Bound states of a network with four attractive vertices and four leads

The wires are AB, AC, CD, CF, DE, DG, FH, GH, GI of length 1. Half-infinite leads start at A, F and G (two of them). A continuous ψ has the energy ∫ψ′² + Σαψ(vertex)², with α = −1 at C, E, F and H; α = 0 at A, D and G; α = 1 at B and I. Count the levels λ = −κ² below the continuum, and bound them.

Bounds on λ and κ are rounded outwards (lower ones down, upper ones up), and for the supersolution κ coth κℓ is rounded down and κ/sinh κℓ up. Percentages and factors come from the printed bounds, and are rounded up.

For given vertex values, named after the vertices, the least energy is approached with ψ linear on the wires and nearly constant on the leads:

2A² + 2B² + 2C² + 3D² + F² + 3G² + H² + 2I² − 2AB − 2AC − 2CD − 2CF − 2DE − 2DG − 2FH − 2GH − 2GI
= 2(B − A/2)² + (3/2)(A − 2C/3)² + 2(I − G/2)² + (4/3)(C − 3D/4 − 3F/4)² + (1/4)(F − 3D − 4H)² + (5/2)(G − 2D/5 − 2H/5)² − (17/5)(H + D)² + 3(D − E/3)² − (1/3)E².

With two negative squares, there are exactly two negative levels.

Cutting every wire at its midpoint lowers all levels, and forcing ψ = 0 at a vertex's neighbours raises the lowest. Either way, each attractive vertex is left at the centre of a star, whose κ solves one equation.

vertex | cut star | pinned star
C | κ[3 tanh(κ/2)] = 1, κ ≤ 0.84 | unbound: Σ1/ℓ = 3 ≥ 1
E | κ[tanh(κ/2)] = 1, κ ≤ 1.544 | unbound: Σ1/ℓ = 1 ≥ 1
F | κ[1 + 2 tanh(κ/2)] = 1, κ ≤ 0.624 | unbound: Σ1/ℓ = 2 ≥ 1
H | κ[2 tanh(κ/2)] = 1, κ ≤ 1.044 | unbound: Σ1/ℓ = 2 ≥ 1

So λ₁ ≥ −2.39. No pinned star binds, though the network does.

For given vertex values, the least energy plus κ²∫ψ² is a quadratic form. Its matrix Q has the diagonal α + κ×(leads) + Σκ coth κℓ and the off-diagonals −κ/sinh κℓ. At κ = 0.89, (κ coth κℓ, κ/sinh κℓ) is (1.251, 0.880) for ℓ = 1. Rounded down and applied to (5, 2, 14, 29, 102, 9, 7, 10, 3), Q gives

A: 3.392×5 − 0.880×(2 + 14) = 2.88
B: 2.251×2 − 0.880×5 = 0.102
C: 2.753×14 − 0.880×(5 + 29 + 9) = 0.702
D: 3.753×29 − 0.880×(14 + 102 + 7) = 0.597
E: 0.251×102 − 0.880×29 = 0.082
F: 2.392×9 − 0.880×(14 + 10) = 0.408
G: 5.533×7 − 0.880×(29 + 10 + 3) = 1.771
H: 1.502×10 − 0.880×(9 + 7) = 0.94
I: 2.251×3 − 0.880×7 = 0.593

Such a positive vector with no negative row (a supersolution) makes Q positive semidefinite, so λ₁ ≥ −0.7921. In general Q has one negative pivot for each level below −κ². Take the pivots from A to I.

At κ = 0.883 they are 3.38, 2.02, 2.49, 3.43, 0.021, 1.73, 2.33, 0.253, 0.869, and at 0.882 the negative one is I's −0.042, so −0.7797 ≤ λ₁ ≤ −0.7779.
At κ = 0.439 they are 2.57, 1.70, 1.75, 2.65, −0.290, 1.05, 4.14, 0.027, 0.090, and at 0.438 the negative ones are E's −0.29 and I's −0.13, so −0.19273 ≤ λ₂ ≤ −0.19184.

Against those upper bounds, κ² of the deepest cut stars overstates the binding energies by at most a factor of 3.1 and a factor of 5.7, and the supersolution, with κ set just above the numerical ground state's, overstates the first by at most 1.9%.

With R the inverse of the zero-energy form's matrix, changing one α by −1/Rᵥᵥ makes that form singular, and a level passes through zero.

vertex | α | Rᵥᵥ | the count becomes
A | 0 | 14/17 | 3 for α < −17/14 ≈ −1.21
B | 1 | 12/17 | 3 for α < −5/12 ≈ −0.417
C | −1 | 6/17 | 3 for α < −23/6 ≈ −3.83
D | 0 | 0 | 2 for every α
E | −1 | −3 | 1 for α ≥ −2/3
F | −1 | −12/17 | 1 for α ≥ 5/12 ≈ 0.417
G | 0 | 6/17 | 3 for α < −17/6 ≈ −2.83
H | −1 | −5/17 | 1 for α ≥ 12/5
I | 1 | 10/17 | 3 for α < −7/10 ≈ −0.700